Proving Temple's hypothesis for ¹Σ⁺, ³Σ⁺ and ³Π in He₂H³⁺ (line, R = 2.5 bohr)

Two electrons move in the continuum around fixed nuclei: He(1), He(2) and H lie on a line in that order, with spacing R, where R = 2.5. In atomic units Ĥ = h₁ + h₂ + 1/r₁₂, with h = −∇²/2 − 2/r_He(1) − 2/r_He(2) − 1/r_H. Energies omit the nuclear repulsion, 2/2.5 + 4/2.5 + 2/5 = 2.8. The point group is C∞v, of whose rotations about the z axis only multiples of 45° are used to sort the states. In each of the sectors ¹Σ⁺ (totally symmetric), ³Σ⁺ and ³Π (transforming like x), the levels are E₀ ≤ E₁ ≤ …, with each multiplet counted once. How much repulsion must a bound on E₁ keep for Temple's inequality to bound E₀?

Bounds are rounded outwards (lower ones and ρ down, upper ones up). Gaps and widths come from the printed numbers, and the gaps are rounded up.

For a normalized ψ of K symmetrized correlated Gaussians, λ = ⟨Ĥ⟩ is an upper bound and r = (Ĥ − λ)ψ is the residual. If λ < ρ ≤ E₁, then (Ĥ − E₀)(Ĥ − ρ) ≥ 0, which gives Temple's E₀ ≥ λ − ‖r‖²/(ρ − λ). Even with half its kinetic energy, h is certified to stay above −6. So with T the electrons' kinetic energy and any s > 0, Ĥ + c ≥ (T + s)/2 for c = 12 + s/2. Dividing the product by Ĥ + c discounts the residual's short wavelengths, and gives the weighted bound E₀ ≥ λ − μ(ρ + c)/(ρ − λ) for a certified μ ≥ 2⟨r|(T + s)⁻¹|r⟩. Both norms are rounded up far enough to cover the rounding of λ.

The states of h below −0.587 are counted by the eigenvalues above 1 of its Birman–Schwinger kernel. Expanding that in 1950 Sturmians, with a bound on the rest, shows that eigenvalue number 30 is at most 0.981, so there are only 29: 11×σ + 5×π + 3×δ + φ. Gaussian orbitals |i⟩ approximate those, and 2×π + 5×σ more, marked °, allow for correlation. Bounds on their residuals prove h ≥ Σ eᵢ|i⟩⟨i| − 0.587(1 − P), where P projects on all 38. These are the main ones used below, with their radius about the centre of charge, their mean inverse distance from each kind of centre (which shows where they sit) and their e:

orbital | √⟨r²⟩ | ⟨1/r_He(1)⟩ | ⟨1/r_He(2)⟩ | ⟨1/r_H⟩ | e
1σ | 1.16 | 0.60 | 1.77 | 0.37 | −3.2341
2σ | 2.01 | 1.81 | 0.67 | 0.23 | −2.9733
3σ | 2.72 | 0.30 | 0.54 | 0.95 | −1.7376
1π | 2.15 | 0.45 | 0.57 | 0.30 | −1.5606
4σ | 2.3 | 0.61 | 0.69 | 0.34 | −1.4568
2π | 2.8 | 0.47 | 0.43 | 0.31 | −1.2116
6σ | 3.5 | 0.42 | 0.40 | 0.44 | −1.0731
3π | 4.0 | 0.28 | 0.36 | 0.32 | −0.9084
7σ | 4.5 | 0.22 | 0.34 | 0.39 | −0.8668
8σ | 4.5 | 0.32 | 0.33 | 0.20 | −0.7716
13σ° | 3.0 | 0.61 | 1.37 | 0.31 | −0.2858

Without repulsion a configuration has its bare energy, the sum of its e. A state with an electron outside P is only known to lie above −3.2341 − 0.587 = −3.8211, a ceiling on every bound from these orbitals. Bazley's projection restores part of the repulsion: by Cauchy–Schwarz, 1/r₁₂ is at least the operator that is (Q r₁₂ Q)⁻¹ on a set Q of configurations and 0 elsewhere, so that replacement lowers every level. A bound is set either by an eigenvalue of the matrix inside Q or by something left outside. Q starts from the lowest two configurations. Each later step adds the lowest one outside if that holds the bound down, and otherwise the one that gains most at that step. The first few give a certificate: with their bare energies D on a diagonal and a rounded matrix M ≥ Q r₁₂ Q, completing squares in D + M⁻¹ − x leaves as many negative ones as there are eigenvalues below x. That is done with the exact M⁻¹ and shown rounded, without terms under 0.0005, and rounding M and x can leave it a little below the table's row for the same configurations. The conclusions use each table's last row, and not these short certificates. Each table also shows how far below λ the two bounds on E₀ fall with that ρ, rounded up.

¹Σ⁺ has 16·17/2 (σ⊗σ) + 7·8/2 (π⊗π) + 3·4/2 (δ⊗δ) + 1·2/2 (φ⊗φ) = 171 configurations. With K = 256 (23 s), λ = −5.8378990, ‖r‖² = 0.0891, s = 2, c = 13 and μ = 2.25×10⁻⁶.

added to Q | its bare energy | ρ set by | ρ | ρ − λ | Temple gap | weighted gap
nothing |  | 1σ 2σ | −6.208 | −0.3701010 | no bound | no bound
(1σ)² | −3.2341 − 3.2341 = −6.4682 | (2σ)² | −5.947 | −0.1091010 | no bound | no bound
1σ 2σ | −3.2341 − 2.9733 = −6.2074 | Q's matrix | −5.865 | −0.0271010 | no bound | no bound
(2σ)² | −2.9733 − 2.9733 = −5.9466 | Q's matrix | −5.439 | 0.3988990 | 0.224 | 0.0000427
1σ 4σ | −3.2341 − 1.4568 = −4.6909 | Q's matrix | −5.417 | 0.4208990 | 0.212 | 0.0000406
1σ 13σ° | −3.2341 − 0.2858 = −3.5199 | Q's matrix | −5.411 | 0.4268990 | 0.209 | 0.0000400
1σ 8σ | −3.2341 − 0.7716 = −4.0057 | Q's matrix | −5.404 | 0.4338990 | 0.206 | 0.0000394
all 171 |  | Q's matrix | −5.325 | 0.5128990 | 0.174 | 0.0000337

In this order it takes three configurations to lift ρ above λ. For the first three, with x = −5.44:

rows of M | rows of M⁻¹, to four decimals | diagonal of D + M⁻¹ − x
1.410  −0.509  0.364 | 0.8083  0.1812  −0.1302 | −0.2199
−0.509  1.872  −0.554 | 0.1812  0.6410  0.1943 | −0.1264
0.364  −0.554  1.488 | −0.1302  0.1943  0.7762 | 0.2696

The quadratic form is about 0.270(v₃ − 0.483v₁ + 0.721v₂)² − 0.283(v₁ − 0.973v₂)² + 0.0011v₂². Outside Q nothing is below 1σ 3σ at −4.9717, so E₁ ≥ −5.44, against the table's −5.439.

³Σ⁺ has 16·15/2 (σ⊗σ) + 7·6/2 (π⊗π) + 3·2/2 (δ⊗δ) = 144 configurations. With K = 256 (20 s), λ = −5.79592733, ‖r‖² = 0.0832, s = 2, c = 13 and μ = 1.10×10⁻⁶.

added to Q | its bare energy | ρ set by | ρ | ρ − λ | Temple gap | weighted gap
nothing |  | 1σ 3σ | −4.972 | 0.82392733 | 0.101 | 0.00001072
1σ 2σ | −3.2341 − 2.9733 = −6.2074 | 1σ 3σ | −4.972 | 0.82392733 | 0.101 | 0.00001072
1σ 3σ | −3.2341 − 1.7376 = −4.9717 | 2σ 3σ | −4.711 | 1.08492733 | 0.0767 | 0.00000841
2σ 3σ | −2.9733 − 1.7376 = −4.7109 | 1σ 4σ | −4.691 | 1.10492733 | 0.0753 | 0.00000828
1σ 4σ | −3.2341 − 1.4568 = −4.6909 | Q's matrix | −4.609 | 1.18692733 | 0.0701 | 0.00000778
1σ 7σ | −3.2341 − 0.8668 = −4.1009 | Q's matrix | −4.605 | 1.19092733 | 0.0699 | 0.00000776
1σ 6σ | −3.2341 − 1.0731 = −4.3072 | Q's matrix | −4.603 | 1.19292733 | 0.0698 | 0.00000775
all 144 |  | Q's matrix | −4.592 | 1.20392733 | 0.0692 | 0.00000769

Dropping the repulsion already gives ρ > λ. For the first three, with x = −4.609:

rows of M | rows of M⁻¹, to four decimals | diagonal of D + M⁻¹ − x
2.61  −0.02  0.36 | 0.3880  −0.0053  −0.0354 | −1.2104
−0.02  2.68  −0.62 | −0.0053  0.3869  0.0599 | 0.0242
0.36  −0.62  4.04 | −0.0354  0.0599  0.2599 | 0.1580

The quadratic form is about −1.210(v₁ + 0.004v₂ + 0.029v₃)² + 0.159(v₃ + 0.377v₂)² + 0.0016v₂². Outside Q nothing is below 1σ 4σ at −4.6909, so E₁ ≥ −4.6909.

³Π has 16·7 (σ⊗π) + 7·3 (π⊗δ) + 3·1 (δ⊗φ) = 136 configurations. With K = 256 (32 s), λ = −4.33976, ‖r‖² = 0.106, s = 2, c = 13 and μ = 3.06×10⁻⁵. This ψ also reaches ³Φ, which Bazley's bound puts above −3.8211.

added to Q | its bare energy | ρ set by | ρ | ρ − λ | Temple gap | weighted gap
nothing |  | 2σ 1π | −4.534 | −0.19424 | no bound | no bound
1σ 1π | −3.2341 − 1.5606 = −4.7947 | 1σ 2π | −4.446 | −0.10624 | no bound | no bound
2σ 1π | −2.9733 − 1.5606 = −4.5339 | Q's matrix | −4.374 | −0.03424 | no bound | no bound
1σ 2π | −3.2341 − 1.2116 = −4.4457 | 2σ 2π | −4.185 | 0.15476 | 0.685 | 0.00175
2σ 2π | −2.9733 − 1.2116 = −4.1849 | Q's matrix | −4.171 | 0.16876 | 0.629 | 0.00161
2σ 3π | −2.9733 − 0.9084 = −3.8817 | Q's matrix | −4.167 | 0.17276 | 0.614 | 0.00157
4σ 2π | −1.4568 − 1.2116 = −2.6684 | Q's matrix | −4.165 | 0.17476 | 0.607 | 0.00155
all 136 |  | Q's matrix | −4.155 | 0.18476 | 0.574 | 0.00147

In this order it takes three configurations to lift ρ above λ. For the first three, with x = −4.172:

rows of M | rows of M⁻¹, to four decimals | diagonal of D + M⁻¹ − x
2.38  −0.14  −0.20 | 0.4244  0.0259  0.0319 | −0.1983
−0.14  2.65  −0.29 | 0.0259  0.3831  0.0401 | 0.0212
−0.20  −0.29  2.90 | 0.0319  0.0401  0.3510 | 0.0773

The quadratic form is about −0.198(v₁ − 0.131v₂ − 0.161v₃)² + 0.0825(v₃ + 0.537v₂)² + 0.0008v₂². Outside Q nothing is below 2σ 2π at −4.1849, so E₁ ≥ −4.1849.

Below, E₀ is enclosed by λ and the smallest gap. Separate Ritz calculations bound E₁ from above. The width of E₀'s enclosure is given relative to the ionization energy (the ion's ground energy, from a separate trial function, less this level's upper bound: −3.232 + 5.837 = 2.605 for ¹Σ⁺, −3.232 + 5.795 = 2.563 for ³Σ⁺, −3.232 + 4.339 = 1.107 for ³Π).

sector | leading configurations of E₀ → E₁ (uncertified) | E₀ | width | E₁ | E₁ − E₀
¹Σ⁺ | (1σ)² (44%) → (1σ)² (49%) | [−5.8379327, −5.8378990] | 0.0013% | [−5.325, −5.251] | [0.512, 0.587]
³Σ⁺ | 1σ 2σ (over 99%) → 1σ 3σ (79%) | [−5.79593502, −5.79592733] | 0.00030% | [−4.592, −4.583] | [1.203, 1.213]
³Π | 1σ 1π (92%) → 2σ 1π (71%) | [−4.34123, −4.33976] | 0.13% | [−4.155, −4.146] | [0.184, 0.196]

The second Ritz value of ψ's Gaussians, −4.572 in ³Σ⁺ and −4.143 in ³Π, is above E₁ and would be a false ρ. The lowest triplet is ³Σ⁺, as the same methods give ³Π ≥ −4.34123, ³Δ ≥ −3.8941 and at least −3.8211 in every other sector.